Casimir inequalities for a spin-(2, ½, ½, ½) Heisenberg strip with four sites, two squares and three pentagons per cell

Each cell n ∈ ℤ has spins aₙ, bₙ, cₙ and dₙ of lengths 2, ½, ½ and ½ (ħ = 1), and

H = Σₙ [aₙ·cₙ + cₙ·aₙ₊₁ + aₙ·dₙ + bₙ·aₙ₊₁ + bₙ·dₙ + cₙ·bₙ₊₁ + dₙ·cₙ₊₁].

Bound the ground-state energy per cell, e, in exact rationals by adding angular momenta.

Bounds and percentage ranges are rounded outwards (lower ends down, upper ends up), but a fraction's decimal after ≈ is rounded to the nearest. The gap and percentages come from the printed bounds.

Averaged over n, let x = ⟨aₙ·cₙ + cₙ·aₙ₊₁⟩/2, y = ⟨aₙ·dₙ + bₙ·aₙ₊₁⟩/2, z = ⟨bₙ·dₙ⟩ and u = ⟨cₙ·bₙ₊₁ + dₙ·cₙ₊₁⟩/2, so that e = 2x + 2y + z + 2u. A block here is two groups of spins, with one coupling inside each and one between them. The pairs in a group of total length A add up to [A(A + 1) − Σs(s + 1)]/2, and groups of lengths A ≥ B have a scalar product in [−B(A + 1), AB]. A block's lowest level, averaged over its images under the lattice's symmetries, is a linear inequality on the means, and a linear program combines these.

Single bonds give x ≥ −3/2, y ≥ −3/2, z ≥ −3/4 and u ≥ −3/4, so e ≥ −3 − 3 − 3/4 − 3/2 = −33/4 = −8.25.

Blocks of three spins:
- c₁·(a₁ + a₂) ≥ −½×(4 + 1), so x ≥ −5/4 (the last optimum had −3/2).
- d₁·(a₁ + b₁) ≥ −½×(5/2 + 1), so y + z ≥ −7/4 (was −9/4).
- d₁·(a₁ + c₂) ≥ −½×(5/2 + 1), so y + u ≥ −7/4 (was −9/4).
- c₂·(d₁ + b₃) ≥ −½×(1 + 1), so u ≥ −1/2 (was −3/4).
Then e = 2x + (y + z) + (y + u) + u ≥ −5/2 − 7/4 − 7/4 − 1/2 = −13/2 = −6.5. An optimal point is x = −5/4, y = −5/4, z = −1/2, u = −1/2.

Blocks of four spins:
- c₁·(a₁ + a₂ + b₂) ≥ −½×(9/2 + 1), so 2x + u ≥ −11/4 (was −3).
Then e = (2x + u) + (y + z) + (y + u) ≥ −11/4 − 7/4 − 7/4 = −25/4 = −6.25. An optimal point is x = −5/4, y = −3/2, z = −1/4, u = −1/4. Such blocks of five or six gain nothing in x, y, z and u alone.

Bring in the uncoupled p = ⟨bₙ·cₙ + cₙ·dₙ⟩/2, which must cancel in the end:
- With c₁ + d₁ of length 0 or 1, a₁·(c₁ + d₁) + 3 c₁·d₁ is at least 0 − 9/4 = −9/4 or −3 + 3/4 = −9/4, so x + y + 3p ≥ −9/4.
- c₂·(d₁ + a₂ + a₃ + b₃) ≥ −½×(5 + 1), so x + u ≥ −3/2.
- d₁·(a₁ + b₁ + c₂) ≥ −½×(3 + 1), so y + z + u ≥ −2.
- With b₁ + d₁ of length 0 or 1, −2 c₁·(b₁ + d₁) + b₁·d₁ is at least 0 − 3/4 = −3/4 or −1 + 1/4 = −3/4, so z − 4p ≥ −3/4.
Then e = (x + y + 3p) + (x + u) + (1/4)(y + z + u) + (3/4)(y + u) + (3/4)(z − 4p) ≥ −9/4 − 3/2 − 1/2 − 21/16 − 9/16 = −49/8 = −6.125. An optimal point is x = −19/16, y = −23/16, z = −1/4, u = −5/16, p = 1/8.

All two-group blocks of up to six among seven consecutive spins (ordered a₁, b₁, c₁, d₁, a₂, …), with 15 unknowns, give e ≥ −5.6369 from 14 inequalities, a separate certificate that is not printed. The uncoupled p was picked with hindsight, by trying subsets of the means in this program's certificate.

From above, take products of blocks in which two groups at full length are coupled to their least total spin. The projection theorem gives the moments, and a bond between blocks has their product. Periods of 1 and 2 cells were searched.
- Single spins, repeated every cell: point a₁ up and b₁, c₁, d₁ down. Then x = −1, y = −1, z = 1/4 and u = 1/4, so e ≤ −13/4 = −3.25.
- Pairs, repeated every cell: couple a₂ with b₁ to total spin 3/2, pointing up, so that ⟨b₁·a₂⟩ = −3/2, ⟨aᶻ₂⟩ = 9/5 and ⟨bᶻ₁⟩ = −3/10; point c₁, d₁ down. Then x = −9/10, y = (−9/10 − 3/2)/2 = −6/5, z = 3/20 and u = (3/20 + 1/4)/2 = 1/5, so e ≤ −73/20 = −3.65.
- Up to four spins, repeated every cell: couple a₂ with b₁ + c₁ + d₂ (spin 3/2) to total spin ½, pointing up, so that, for example, ⟨b₁·a₂⟩ = −3/2, ⟨aᶻ₂⟩ = 1 and ⟨bᶻ₁⟩ = −1/6. Then x = (−1/6 − 3/2)/2 = −5/6, y = −3/2, z = 1/36 and u = 1/36, so e ≤ −55/12 ≈ −4.5833.

Numerically, locally translation-invariant density matrices on 9 spins certify e ≥ −5.321 (0.9 s for the best cluster tried), and a matrix-product state of bond dimension 32 certifies e ≤ −5.152 (3 s). The gap between the rational bounds −5.6369 (from all two-group blocks) and −55/12 is 1.054, about 20% of |e| ≈ 5.152. By the numerical bounds, the rational lower bound's own error is 29 to 47% of that gap.

The matrix-product state has x = −0.999, y = −1.421, z = −0.092, u = −0.110 and p = 0.143 (uncertified). Its excess over −49/8 is the sum of each inequality's slack times its multiplier:

inequality | slack | multiplier | product
x + y + 3p ≥ −9/4 | 0.259 | 1 | 0.259
x + u ≥ −3/2 | 0.391 | 1 | 0.391
y + z + u ≥ −2 | 0.377 | 1/4 | 0.094
y + u ≥ −7/4 | 0.219 | 3/4 | 0.164
z − 4p ≥ −3/4 | 0.086 | 3/4 | 0.065

These products, from the rounded means, add up to 0.973.

With coupling J on the u bonds, e = 2x + 2y + z + 2Ju. Leaving out the uncoupled pairs, the inequalities above give:

J | optimal x, y, z, u | e ≥
0 to 2 | −5/4, −3/2, −1/4, −1/4 | −23/4 − (1/2)J
2 to 4 | −1, −5/4, −1/4, −1/2 | −19/4 − J